Spin conditions in density-matrix bounds: AlP⁻, (7e, 7o)

The bond length is set to 2.12 Å. H is the Coulomb Hamiltonian of 7 electrons in the 7 natural orbitals of a ²A₁ CASSCF/def2-TZVP solution, with 11 inner orbitals (7 a₁, 2 b₁, 2 b₂) kept full. This finite model is defined by its integrals in double precision, and its lower bounds say nothing about the continuum.

Orbitals (C2v labels; main atomic weights):
1 (a₁): σ; Al 3s 49%, P 3p 40%
2 (b₁), 3 (b₂): π; P 3p 68%, Al 3p 31%
4 (a₁): σ; Al 3p 44%, P 3p 31%
5 (b₁), 6 (b₂): π*; Al 3p 65%, P 3p 32%
7 (a₁): σ*; Al 3p 33%, P 3p 24%, Al 3s 16%, non-valence 19%

The determinant Φ with occupations |2221000⟩ and unpaired spins up lies at −582.6225 hartree. E is H's lowest doublet eigenvalue, in millihartree (mEh) from there, and −E will be called the correlation energy. How much does each way of imposing the spin tighten the lower bound, and can the bounds order the doublet and the quartet of this H?

Energy bounds are rounded outwards (lower ones down, upper ones up). The gaps and percentages that follow come from the printed numbers.

⟨H⟩ is linear in the one- and two-electron density matrices (the moments), so its minimum under conditions that every state obeys is a lower bound, here certified in interval arithmetic. The minimizing moments are called the optimum. With annihilators a, occupations n = a†a and their total N, ⟨B†B⟩ ≥ 0 for any linear combination B of monomials aa (D), a†a† (Q) or a†a (G). For aaa (T1) or a†aa (T2), the three-electron terms cancel in ⟨B†B + BB†⟩ ≥ 0. T2′ is ⟨B†B + CC†⟩ ≥ 0, where C is of type a†aa and B adds single annihilators to it.

Full CI (208 ²A₁ functions) gives a state Ψ with the leading weights |2221000⟩ 0.892, |2111110⟩ 0.017, |2021200⟩ 0.015, |2201020⟩ 0.015, |1122100⟩ 0.011, |1212010⟩ 0.011 and occupations 1.935, 1.927, 1.927, 1.021, 0.080, 0.080, 0.030. Ψ proves E ≤ −75.160 and is numerically exact, so a lower bound's gap to that is its own slack. The lowest quartet (⁴A₁, led by |2121100⟩ 0.455, |2211010⟩ 0.455) is at most 29.785 and the lowest sextet (⁶A₁, led by |2111110⟩ 0.884, |1112110⟩ 0.090) is at most 143.5.

With only ⟨X(N − 7)⟩ = 0, for X = 1 or a†a, every spin is admitted. ⟨X(S_z − 1/2)⟩ = 0 admits every S ≥ 1/2. ⟨S²⟩ = 3/4 can also be put on spin-averaged moments. One can also fix ⟨S²⟩ together with any S_z of the doublet. In the top component, S_z = 1/2, which is Ψ's and has 4 ↑ and 3 ↓ electrons, ⟨S₋S₊⟩ = 3/4 − 1/2×3/2 = 0, so ⟨XS₊⟩ = 0 as well.

Lower bounds on E, with gaps over the correlation energy (– was not run):
imposed | moments | DQG | DQG+T1 | DQG+T1+T2′ | seconds | ⟨S²⟩ at DQG
no spin | 209 | −95.7 (27%) | −84.54 (12%) | −76.730 (2.1%) | 0.1/0.2/1.1 | 0.66
S², averaged | 209 | −95.4 (27%) | −84.22 (12%) | −76.553 (1.9%) | 0.1/0.2/1 | 0.75
S_z = 1/2 alone | 503 | −86.83 (16%) | −79.98 (6.4%) | – | 0.3/0.7 | 0.79
S², S_z = 1/2, S₊ | 503 | −86.36 (15%) | −79.65 (6.0%) | −75.795 (0.84%) | 0.3/0.8/4.5 | 0.75

The top component closes 45% of the averaged DQG gap.

With S_z = 1/2 alone, the DQG optimum breaks ⟨XS₊⟩ = 0 for X = a†₄↓a₄↑.
term of XS₊ | Ψ | that optimum
a†₁↑a†₄↓a₄↑a₁↓ | −0.003 | −0.004
a†₂↑a†₄↓a₄↑a₂↓ | 0.000 | 0.004
a†₃↑a†₄↓a₄↑a₃↓ | 0.000 | 0.004
n₄↓ − n₄↑n₄↓ | 0.008 | 0.025
a†₄↓a†₅↑a₅↓a₄↑ | 0.000 | 0.000
a†₄↓a†₆↑a₆↓a₄↑ | 0.000 | 0.000
a†₄↓a†₇↑a₇↓a₄↑ | −0.004 | −0.009
sum | 0.001 (0 before rounding) | 0.020

Even in the top component, the DQG optimum violates T1, for example on orbitals 2, 3 [π] and 5, 6 [π*]. Take B₁ = a₅↑a₃↓a₃↑ and B₂ = a₆↓a₃↑a₂↑ (braces are anticommutators).
rounded mean of | Ψ | DQG
{B₁†, B₁} = n₃↑n₃↓n₅↑ + (1−n₃↑)(1−n₃↓)(1−n₅↑) = 1 − n₃↑ − n₃↓ − n₅↑ + n₃↑n₃↓ + n₃↑n₅↑ + n₃↓n₅↑ | 0.048 | 0.057
{B₂†, B₂} = n₂↑n₃↑n₆↓ + (1−n₂↑)(1−n₃↑)(1−n₆↓) | 0.013 | 0.000
{B₁†, B₂} = −[n₃↑ + (1−n₃↑)]a†₃↓a†₅↑a₆↓a₂↑ = −a†₃↓a†₅↑a₆↓a₂↑ | 0.017 | 0.020
In the last column B₂ has a mean square of about zero, which by Cauchy–Schwarz leaves no room for such a cross term. For B = B₁ − 2B₂, ⟨B†B + BB†⟩ = 0.057 + 4×0.000 − 4×0.020 = −0.023, against 0.032 in Ψ. Alone, this 2×2 block gives E ≥ −86.28, closing 0.7% of the gap.

There too, the DQG optimum violates T2, for example on orbitals 3 [π] and 5, 6 [π*]. For B = a†₅↑a₆↓a₃↓, {B†, B} = n₃↓(1−n₅↑)n₆↓ + (1−n₃↓)n₅↑(1−n₆↓) = n₅↑ − n₃↓n₅↑ + n₃↓n₆↓ − n₅↑n₆↓ has the mean 0.005 in Ψ, but −0.007 in that optimum. Alone, this inequality gains next to nothing.

With averaged moments, the DQG optimum violates T1, for example on orbitals 1, 4 [σ] and 7 [σ*]. For B = a₇↑a₄↑a₁↑, {B†, B} = n₁↑n₄↑n₇↑ + (1−n₁↑)(1−n₄↑)(1−n₇↑) = 1 − n₁↑ − n₄↑ − n₇↑ + n₁↑n₄↑ + n₁↑n₇↑ + n₄↑n₇↑ has the mean 0.005 in the averaged Ψ, but −0.013 in that optimum.

The quartet is bounded with averaged moments and ⟨S²⟩ = 15/4. With the top component's bounds and the two trial energies, that encloses its height above the doublet.
conditions | quartet ≥ | at least | at most
DQG | −20.7 | −20.7 − (−75.160) = 54.460 | 29.785 − (−86.36) = 116.145
DQG+T1 | −6.3 | −6.3 − (−75.160) = 68.860 | 29.785 − (−79.65) = 109.435
DQG+T1+T2′ | −2.2 | −2.2 − (−75.160) = 72.960 | 29.785 − (−75.795) = 105.580
DQG proves that the doublet is the lower of the two in these orbitals, and the last rung pins the splitting to a width of 32.620, or 31% of the trial energies' difference.